Moment hierarchy for the transverse-field Ising ferromagnet on a modulated body-centred cubic lattice, J = (−0.5, −0.5, −0.3, −1), h = 5

Spins 1/2 with Pauli matrices X, Y, Z sit on an infinite body-centred cubic lattice with a periodic pattern of couplings. Its 3D cell has four sites (A1, A2, B1, B2), and B1(−1,−1,0) is B1 shifted by (−1,−1,0) cells. Each cell's 16 bonds form four symmetry classes:
class 1, J₁ = −0.5: A1–B1(−1,−1,0), A1–B2(−1,0,1), A2–B1, A2–B2 (making chains)
class 2, J₂ = −0.5: A1–B1, A1–B2, A2–B1(−1,0,−1), A2–B2(−1,1,0) (making chains)
class 3, J₃ = −0.3: A1–B1(0,−1,0), A1–B2(0,0,1), A2–B1(−1,0,0), A2–B2(−1,0,0) (making chains)
class 4, J₄ = −1: A1–B1(−1,0,0), A1–B2(−1,0,0), A2–B1(0,0,−1), A2–B2(0,1,0) (making chains)
H = Σ J ZᵢZⱼ − h Σ Xᵢ counts each bond once, with h = 5. Bound the ground-state energy per site, e.

Bounds and proved ranges are rounded outwards (lower ends down, upper ends up). Gaps and percentages come from the printed numbers.

Let z₁, z₂, z₃, z₄ be the means of ⟨ZZ⟩ over each class and x(A), x(B) those of ⟨X⟩ over each letter's sites. Then e = −0.5 z₁ − 0.5 z₂ − 0.3 z₃ − z₄ − 2.5 x(A) − 2.5 x(B). Squares give a first bound. Products are symmetrized, so that anticommuting strings cancel, and a string outside H is bounded by ±1.
Call A1 site 0 and B1(−1,−1,0), B2(−1,0,1), B1, B2, B1(0,−1,0), B2(0,0,1), B1(−1,0,0), B2(−1,0,0) sites 1 to 8, with T₁ = Z₀Z₁+Z₀Z₂, T₂ = Z₀Z₃+Z₀Z₄, T₃ = Z₀Z₅+Z₀Z₆, T₄ = Z₀Z₇+Z₀Z₈ and T₅ = X₀. For V = −1.1 + 0.05 T₁ + 0.05 T₂ + 0.03 T₃ + 0.1 T₄ + T₅,
  0 ≤ V² = 1.21 − 0.11 T₁ − 0.11 T₂ − 0.066 T₃ − 0.22 T₄ − 2.2 T₅ + 0.0025 T₁² + 0.005 T₁T₂ + 0.003 T₁T₃ + 0.01 T₁T₄ + 0.1 T₁T₅ + 0.0025 T₂² + 0.003 T₂T₃ + 0.01 T₂T₄ + 0.1 T₂T₅ + 0.0009 T₃² + 0.006 T₃T₄ + 0.06 T₃T₅ + 0.01 T₄² + 0.2 T₄T₅ + T₅².
On average T₁ = 2z₁, T₂ = 2z₂, T₃ = 2z₃, T₄ = 2z₄, T₅ = x(A), T₁² ≤ 4, T₁T₂ ≤ 4, T₁T₃ ≤ 4, T₁T₄ ≤ 4, T₁T₅ = 0, T₂² ≤ 4, T₂T₃ ≤ 4, T₂T₄ ≤ 4, T₂T₅ = 0, T₃² ≤ 4, T₃T₄ ≤ 4, T₃T₅ = 0, T₄² ≤ 4, T₄T₅ = 0 and T₅² = 1, so −0.22 z₁ − 0.22 z₂ − 0.132 z₃ − 0.44 z₄ − 2.2 x(A) ≥ −2.4216.
Call B1 site 0 and A2, A1(1,1,0), A1, A2(1,0,1), A1(0,1,0), A2(1,0,0), A1(1,0,0), A2(0,0,1) sites 1 to 8, with T₁ = Z₀Z₁+Z₀Z₂, T₂ = Z₀Z₃+Z₀Z₄, T₃ = Z₀Z₅+Z₀Z₆, T₄ = Z₀Z₇+Z₀Z₈ and T₅ = X₀. For V = −1.1 + 0.05 T₁ + 0.05 T₂ + 0.03 T₃ + 0.1 T₄ + T₅,
  0 ≤ V² = 1.21 − 0.11 T₁ − 0.11 T₂ − 0.066 T₃ − 0.22 T₄ − 2.2 T₅ + 0.0025 T₁² + 0.005 T₁T₂ + 0.003 T₁T₃ + 0.01 T₁T₄ + 0.1 T₁T₅ + 0.0025 T₂² + 0.003 T₂T₃ + 0.01 T₂T₄ + 0.1 T₂T₅ + 0.0009 T₃² + 0.006 T₃T₄ + 0.06 T₃T₅ + 0.01 T₄² + 0.2 T₄T₅ + T₅².
On average T₁ = 2z₁, T₂ = 2z₂, T₃ = 2z₃, T₄ = 2z₄, T₅ = x(B), T₁² ≤ 4, T₁T₂ ≤ 4, T₁T₃ ≤ 4, T₁T₄ ≤ 4, T₁T₅ = 0, T₂² ≤ 4, T₂T₃ ≤ 4, T₂T₄ ≤ 4, T₂T₅ = 0, T₃² ≤ 4, T₃T₄ ≤ 4, T₃T₅ = 0, T₄² ≤ 4, T₄T₅ = 0 and T₅² = 1, so −0.22 z₁ − 0.22 z₂ − 0.132 z₃ − 0.44 z₄ − 2.2 x(B) ≥ −2.4216.
Multiplying by 25/22 and 25/22 and adding gives e ≥ −5.5037.

Any state bounds e from above. These repeat a unit along the given cell vectors, perhaps with commuting or disjoint gates on top, so that interval arithmetic can evaluate them on the infinite lattice.
optimized unit | repeated by | e ≤
four unentangled spins | (1,0,0) (0,1,0) (0,0,1) | −5 + 10⁻⁶
four spins with 16 commuting gates exp(−iθSᶻSᶻ), one a bond, in local axes | (1,0,0) (0,1,0) (0,0,1) | −5.0779
one 16-site cluster | (1,0,1) (1,0,−1) (0,2,0) | −5.0504
one 16-site cluster joined by four 4-site gates | (2,−1,−1) (1,1,0) (1,0,1) | −5.0640

The matrix ⟨P†Q⟩ over any list of operators is positive semidefinite in every state. A ground state averaged over symmetries keeps its energy, so entries can be equated under translations and 4 point operations, and many vanish or coincide by spin symmetries and time reversal. Optimizing over the remaining entries, or moments, is a semidefinite program, whose dual certificate is verified in interval arithmetic. Lists are centred on A1 and B1, with 1 included, and reach is the sum of an operator's sites' distances from the centre, in bonds. For example, with A1, B1(−1,−1,0), B1, B1(0,−1,0) as sites 0 to 3, the matrix's real part includes
P \ Q | Z₀ | Z₁ | Z₂ | Z₃ | iY₀
Z₀ | 1 | z₁ | z₂ | z₃ | x(A)
Z₁ | z₁ | 1 | ⟨Z₁Z₂⟩ | ⟨Z₁Z₃⟩ | 0
Z₂ | z₂ | ⟨Z₁Z₂⟩ | 1 | ⟨Z₂Z₃⟩ | 0
Z₃ | z₃ | ⟨Z₁Z₃⟩ | ⟨Z₂Z₃⟩ | 1 | 0
iY₀ | x(A) | 0 | 0 | 0 | 1

rung | operators added (how many at each centre) | moments | e ≥ | relative gap to −5.0779 | seconds
1 | X, Y, Z to reach 1 (27+27); H's own bond strings to reach 1 (8+8) | 124 | −5.1306 | 1.0% | <0.1
2 | other Pauli strings on bonds to reach 1 (64+64) | 276 | −5.1266 | 0.96% | 0.1
3 | X, Y, Z to reach 3 (273+273) | 4264 | −5.0848 | 0.14% | 26

Starting from rung 2's −5.1266, each group of operators is either dropped or extended by one shell, and the extensions' gains were used to choose rung 3:
operators | e ≥ if dropped | next reach (how many) | moments | e ≥ if extended
X, Y, Z | −5.1325 | 2 (105+105) | 1598 | −5.0878
H's own bond strings | −5.1266 | 3 (64+64) | 1705 | −5.1191
other Pauli strings on bonds | −5.1306 | not run | – | –
Dropping X, Y, Z costs most, 0.0059 or 12% of that rung's gap. Of the extensions that were run, that of X, Y, Z gains most, 0.0388 or 80% of that rung's gap.

Rung 3 raises the −5.5037 worked out above to −5.0848, with a separate certificate that isn't printed. So −5.0848 ≤ e ≤ −5.0779, which is 0.0779 to 0.0848 below the unentangled state's −5. Quantum Monte Carlo on 1152 sites at temperature 1/10 gives an uncertified −5.0850 ± 0.0017, which is 0.0002 below the lower bound, but within its error of it. Minimizing and maximizing a mean under rung 2 and e ≤ −5.0779 bounds it too.
symmetry-averaged mean | rung 3, uncertified | best trial state | proved range
z₁ | 0.063 | 0.048 | −0.010 to 0.288
z₂ | 0.063 | 0.048 | −0.010 to 0.287
z₃ | 0.042 | 0.029 | not run
z₄ | 0.111 | 0.096 | not run
x(A) | 0.980 | 0.985 | not run
x(B) | 0.980 | 0.985 | 0.886 to 0.995
ZZ on A1–A2 (2 steps) | 0.025 | not run | −0.169 to 0.332
ZZ on A1–A1(1,0,0) (2 steps) | 0.028 | not run | −0.163 to 0.336
ZZ on A1–B1(1,0,0) (3 steps) | 0.010 | not run | not run
ZZ on A1–B1(0,0,1) (3 steps) | 0.010 | not run | not run
ZZ on A1–A1(2,0,0) (4 steps) | 0.011 | not run | not run

At other values of h, rung 2 and a state with commuting gates, its repeating unit and angles chosen afresh for each row, give these bounds, beside some of the rung's uncertified means:
h | e ≥ | e ≤ | relative gap | x(A) | x(B) | ZZ on A1–A2
2 | −2.7625 | −2.7385 | 0.88% | 0.47 | 0.48 | 0.79
3 | −3.3663 | −3.2972 | 2.1% | 0.73 | 0.73 | 0.51
4 | −4.1924 | −4.1001 | 2.3% | 0.90 | 0.90 | 0.24
6 | −6.0949 | −6.0653 | 0.49% | 0.98 | 0.98 | 0.09
7 | −7.0761 | −7.0562 | 0.28% | 0.98 | 0.99 | 0.07
9 | −9.0548 | −9.0438 | 0.12% | 0.99 | 0.99 | 0.04